Band minimum with anisotropic spin–orbit coupling, in a rectangular lattice with plane group pg

A spin-½ particle in the infinite plane has H = p² + 0.5 p₁σy − 0.25 p₂σx + V, where p₁ and p₂ are the components of −i∇ along ∇x and across it (on the side of ∇y), and

V = −0.6 C₁ − 0.5 C₂ + 0.2 C₃
C₁ = cos x
C₂ = sin x cos y
C₃ = sin 2y

The coordinates are the phases bᵢ·r of the cell's reciprocal basis, so ∇² = ∂x² + 1.5∂y², with energies in units of ħ²b₁²/2m. Reciprocal vectors G = (h, j) have integer entries, and |G|² = h² + 1.5j². Bound its least energy E₁ over all Bloch vectors.

Bounds are rounded outwards (lower ones down, upper ones up), and squared distances are rounded up. Percentages come from the printed numbers.

Term by term V ≥ −(0.6×1 + 0.5×1 + 0.2×1) = −1.3, and subdividing the cell proves V ≥ v = −0.915. First bound E₀, the least energy of p² + V, whose eigenfunction is positive and so fully symmetric.

function | t = p² | mean square
f₁ = 1 | 0 | 1
f₂ = cos x | 1 | 1/2
f₃ = sin x cos y | 2.5 | 1/4
f₄ = cos 2x | 4 | 1/2
f₅ = sin 2x cos y | 5.5 | 1/4
f₆ = sin 2y | 6 | 1/2
f₇ = cos x sin 2y | 7 | 1/4

C₁f₁ = f₂
C₂f₁ = f₃
C₃f₁ = f₆
Vf₁ = −0.6 f₂ − 0.5 f₃ + 0.2 f₆
C₁f₂ = (1/2) f₁ + (1/2) f₄
C₂f₂ = (1/2) f₅
C₃f₂ = f₇
Vf₂ = −0.3 f₁ − 0.3 f₄ − 0.25 f₅ + 0.2 f₇

Orthogonal to f₁ and f₂, p² + V ≥ t + v ≥ 2.5 − 0.915 = 1.585. So E = −0.195 is a lower bound if the Schur complement of p² + V − E on f₁ and f₂ is nonnegative. Each other function lowers that by at most the product of its couplings over t + v − E, which leaves [[a, b], [b, c]], with
a = 0.195 − 0.0625/1.78 − 0.02/5.28 ≥ 0.156
c = 0.5975 − 0.045/3.28 − 0.015625/4.78 − 0.01/6.28 ≥ 0.5789
b = −0.3
As a > 0 and ac ≥ b², E₀ ≥ −0.195. From above, f₁ + u f₂ has energy (−0.6 u + 0.5 u²)/(1 + 0.5 u²), and u = 0.52 gives E₀ ≤ −0.155. More functions give −0.18292 ≤ E₀ ≤ −0.18291.

Without V the least energy is min [p² − 0.5 |p|] = −0.0625, so E₁ ≥ −0.9775. Multiplying the minimizing spinor plane wave by that eigenfunction gives E₁ ≤ E₀ − 0.0625 ≤ −0.2454. Completing squares, H = (p₁ + 0.25σy)² + (p₂ − 0.125σx)² − 0.078125 + V. A gauge field, even a matrix one, can't bring the kinetic energy below that of the spinor's modulus, so this diamagnetic inequality gives E₁ ≥ E₀ − 0.078125 ≥ −0.2611. Or give a share s of p² to the spin terms and the rest to V, and add the two parts' least energies. These rows include the best of s = 0.1, 0.2, …, 0.9:

s | spin part ≥ | lattice part ≥ | E₁ ≥
0.3 | −0.2084 | −0.2376 | −0.4460
0.5 | −0.1250 | −0.2927 | −0.4177
0.7 | −0.0893 | −0.3753 | −0.4646

V's symmetries, with the spin turned to match, and time reversal leave 1/4 of the zone, a quadrilateral with corners Γ = (0, 0), X = (1/2, 0), Y = (0, 1/2) and S = (1/2, 1/2). Keep 82 spinor waves, and use H ≥ p² − 0.5 |p| − 0.915 on the rest, with |p| ≥ |G| − max |k|, in a Schur complement at energy 0.7, to get a lower matrix. Cut the domain into cells, and let μ be the lower matrix's least eigenvalue at k, which is at most the lowest band there. For any point c, μ − |k − c|² is concave in k, so its least value at the corners bounds the whole cell. With rounded entries, eight triangles give E₁ ≥ −0.2524:

corners | μ there | c | squared distance to c | least difference
Γ, Y, (1/4, 1/4) | −0.2149, 0.0069, −0.1939 | (0.11, 0.11) | 0.0303, 0.2403, 0.0490 | −0.2452
Γ, (1/4, 0), (1/8, 1/8) | −0.2149, −0.2458, −0.2324 | (0.19, 0.03) | 0.0375, 0.0050, 0.0178 | −0.2524
(1/8, 1/8), (1/4, 0), (1/4, 1/8) | −0.2324, −0.2458, −0.2358 | (0.21, 0.04) | 0.0181, 0.0040, 0.0125 | −0.2505
(1/8, 1/8), (1/4, 1/8), (1/4, 1/4) | −0.2324, −0.2358, −0.1939 | (0.2, 0.12) | 0.0057, 0.0026, 0.0279 | −0.2384
(1/4, 0), (3/8, 1/8), (1/4, 1/4) | −0.2458, −0.2287, −0.1939 | (0.25, 0.06) | 0.0054, 0.0220, 0.0542 | −0.2512
(1/4, 0), X, (3/8, 1/8) | −0.2458, −0.2149, −0.2287 | (0.31, 0.02) | 0.0042, 0.0367, 0.0208 | −0.2516
(1/4, 1/4), Y, S | −0.1939, 0.0069, 0.0287 | (1/4, 1/4) | 0, 0.1563, 0.1563 | −0.1939
(1/4, 1/4), X, S | −0.1939, −0.2149, 0.0287 | (0.39, 0.11) | 0.0490, 0.0303, 0.2403 | −0.2452

Ritz's value at (1/4, 0) gives E₁ ≤ −0.245747. The slack is the distance to the best upper bound, as a share of E₀ − E₁ ≈ 0.0628. Now bisect the worst cell repeatedly, each half keeping its parent's bound if that is better. Here the corner values and distances aren't rounded.

method | E₁ ≥ | slack | time
diamagnetic | −0.2611 | 24% | –
sharing, s = 0.5 | −0.4177 | 274% | –
two triangles | −0.2889 | 69% | 13 ms
eight triangles | −0.2508 | 8.0% | 74 ms
30 triangles | −0.24595 | 0.32% | 0.3 s
120 triangles | −0.245750 | 0.0048% | 1.3 s

So −0.245750 ≤ E₁ ≤ −0.245747. At Γ the band is at least −0.2149, so the minimum isn't there. The spin terms gain between 1.00 and 1.01 times what they do without V. At other couplings:

spin–orbit terms times | E₀ − E₁ | without V | a near-best k
0.5 | [0.0157, 0.0158] | 0.0156 | (0.13, 0)
1 | [0.0628, 0.0629] | 0.0625 | (0.25, 0)
1.5 | [0.1459, 0.1460] | 0.1406 | (0.50, 0.10)